How a potential on N4 polarizes the rest of diaminomaleonitrile

Diaminomaleonitrile, C₄H₄N₄, has the SMILES N#C/C(N)=C(/N)C#N, whose order numbers its heavy atoms. It is held planar, with these (y, z) in Å and their images under y → −y: N1 (−2.05, −2.34), C2 (−1.41, −1.37), C3 (−0.69, −0.14), N4 (−1.47, 1.00), H on N4 (−1.07, 1.93), H on N4 (−2.47, 0.93). Ĥ is the Coulomb Hamiltonian of 10 π electrons (46 more are frozen) in 8 orbitals: π₁² π₂² π₃² π₄² π₅² of Hartree–Fock (RHF) in cc-pVDZ, and the 3 virtual π combinations closest to the STO-3G space. Its rounded integrals define a finite-basis problem, not the continuum one. Energies are in Eh, with totals counted from E(RHF) = −371.569 Eh. The Fock levels are π₁ −0.604 (24% each on C3 and C5), π₂ −0.521 (20% each on N4 and N6), π₃ −0.477 (20% each on N1 and N8), π₄ −0.464 (23% each on N4 and N6), π₅ −0.304 (22% each on C3 and C5), π₆ 0.152 (23% each on C3 and C5), π₇ 0.339 (27% each on C2 and C7) and π₈ 0.437 (20% each on C3 and C5). Percentages are uncertified weights of orbitals on atoms and, below, of vectors in excitations i → a of the RHF determinant (only the largest are listed).

ψ is the lowest of 600 ¹A₁ states (in C₂v), with energy E₀. Let O_b be the number of π electrons on atom b, in Löwdin-orthogonalized projections of the valence STO-3G functions. Adding −εO_a to Ĥ, where a is N4, changes ⟨O_b⟩ by εR_b to first order. Bound R_b, first when b is N6. Bounds are rounded outwards. Widths are taken from the printed bounds; other table entries, intermediate steps and diagnostics use unrounded values.

As an exception, the self-response's ratio to the uncoupled one comes from the printed numbers. Its range is rounded outwards.

R_b = 2⟨f|K⁻¹|g⟩, where K = Ĥ − E₀, and f and g are the parts of O_aψ and O_bψ orthogonal to ψ. An untimed diagonalization, then verified, supplies ψ and the gap in K ⪰ Δ for each symmetry in which f has a part:
symmetry | states | lowest state | Δ | f consists of | ‖f‖ | ‖g‖ | ⟨f, g⟩
¹A₁ | 599 | 22% π₄ → π₆ | 0.346 | 34% π₄ → π₆ and 30% π₂ → π₆ | 0.2378 | 0.2378 | 0.0565
¹B₂ | 576 | 85% π₅ → π₆ | 0.308 | 23% π₅ → π₆ and 22% π₁ → π₆ | 0.2515 | 0.2515 | −0.0633

For any x and y, with residuals r = f − Kx and s = g − Ky, J = ⟨f, y⟩ + ⟨x, s⟩ is off by ⟨r|K⁻¹|s⟩. As ‖2K⁻¹ − 1/Δ‖ ≤ 1/Δ, R_b lies in 2J + (⟨r, s⟩ ± ‖r‖‖s‖)/Δ, summed over symmetries (Barnsley–Robinson). With x = y = 0 this is (0.05655 ± 0.2378×0.2378)/0.346 + (−0.06326 ± 0.2515×0.2515)/0.308 ≈ [−0.42, 0.33]. Taking x = f/ω, with f's mean excitation energy ω = 0.472 and 0.440, and y likewise, gives −0.0479 + (0.003806 ± 0.06170×0.06170)/0.346 + (−0.006719 ± 0.08197×0.08197)/0.308 ≈ [−0.092, −0.025]. Later rows make J stationary in larger spaces: the span of O_cψ over all atoms c, or excitations of the determinant. Widths are relative to the uncertified R_b = −0.0620.
x and y | dimension | ms | 2J | centre shift | ± | R_b | relative width | R_a
x = y = 0 | 0 | 6 | 0 | −0.042 | 0.369 | [−0.42, 0.33] | 1210% | [0.00, 0.74]
x ∝ f, y ∝ g | 2 | 8 | −0.0479 | −0.0108 | 0.0328 | [−0.092, −0.025] | 108% | [0.526, 0.593]
span of all O_cψ | 7 | 9 | −0.0565 | −0.0058 | 0.0212 | [−0.084, −0.041] | 69% | [0.542, 0.585]
singles | 15 | 14 | −0.041 | −0.045 | 0.256 | [−0.35, 0.18] | 855% | [0.40, 0.92]
up to doubles | 135 | 12 | −0.05 | −0.03 | 0.162 | [−0.25, 0.09] | 548% | [0.48, 0.81]
up to triples | 465 | 19 | −0.0607 | −0.0058 | 0.0301 | [−0.097, −0.036] | 98% | [0.553, 0.614]
up to quadruples | 900 | 28 | −0.0617 | −0.0013 | 0.0061 | [−0.070, −0.056] | 23% | [0.561, 0.574]
up to quintuples | 1125 | 35 | −0.06198 | −0.0001 | 0.00056 | [−0.0627, −0.0615] | 1.9% | [0.5629, 0.5641]

The 7 vectors made from the correlated ψ give an interval 7.9 times narrower than the 135 excitations of the determinant.

For all atoms, beside the uncertified sum over uncoupled RHF orbitals:
b | bonds from N4 | ⟨f, g⟩ | uncoupled | x ∝ f, y ∝ g | span of all O_cψ | up to quintuples | first of all the trial spaces to fix the sign
N4 | 0 | 0.1198 | 0.387 | [0.526, 0.593] | [0.542, 0.585] | [0.5629, 0.5641] | x ∝ f, y ∝ g
C3 | 1 | −0.0708 | −0.064 | [−0.27, −0.15] | [−0.223, −0.166] | [−0.19497, −0.19413] | x ∝ f, y ∝ g
C2 | 2 | −0.0005 | 0.004 | [−0.021, 0.034] | [−0.014, 0.023] | [0.00670, 0.00708] | up to quintuples
C5 | 2 | −0.0288 | −0.220 | [−0.25, −0.13] | [−0.237, −0.181] | [−0.21072, −0.20989] | x ∝ f, y ∝ g
N1 | 3 | −0.0043 | 0.004 | [−0.065, 0.007] | [−0.039, −0.007] | [−0.02429, −0.02386] | span of all O_cψ
N6 | 3 | −0.0067 | −0.044 | [−0.092, −0.025] | [−0.084, −0.041] | [−0.0627, −0.0615] | x ∝ f, y ∝ g
C7 | 3 | −0.0004 | −0.010 | [−0.028, 0.027] | [−0.017, 0.020] | [0.00112, 0.00149] | up to quintuples
N8 | 4 | −0.0084 | −0.056 | [−0.108, −0.036] | [−0.097, −0.065] | [−0.08089, −0.08047] | x ∝ f, y ∝ g

Alternation of the sign with the number of bonds provably fails at C5, C7 and N8. The uncoupled estimate has the wrong sign at N1 and C7. By the best bounds on R_a, the self-response is 1.45 to 1.46 times the uncoupled one.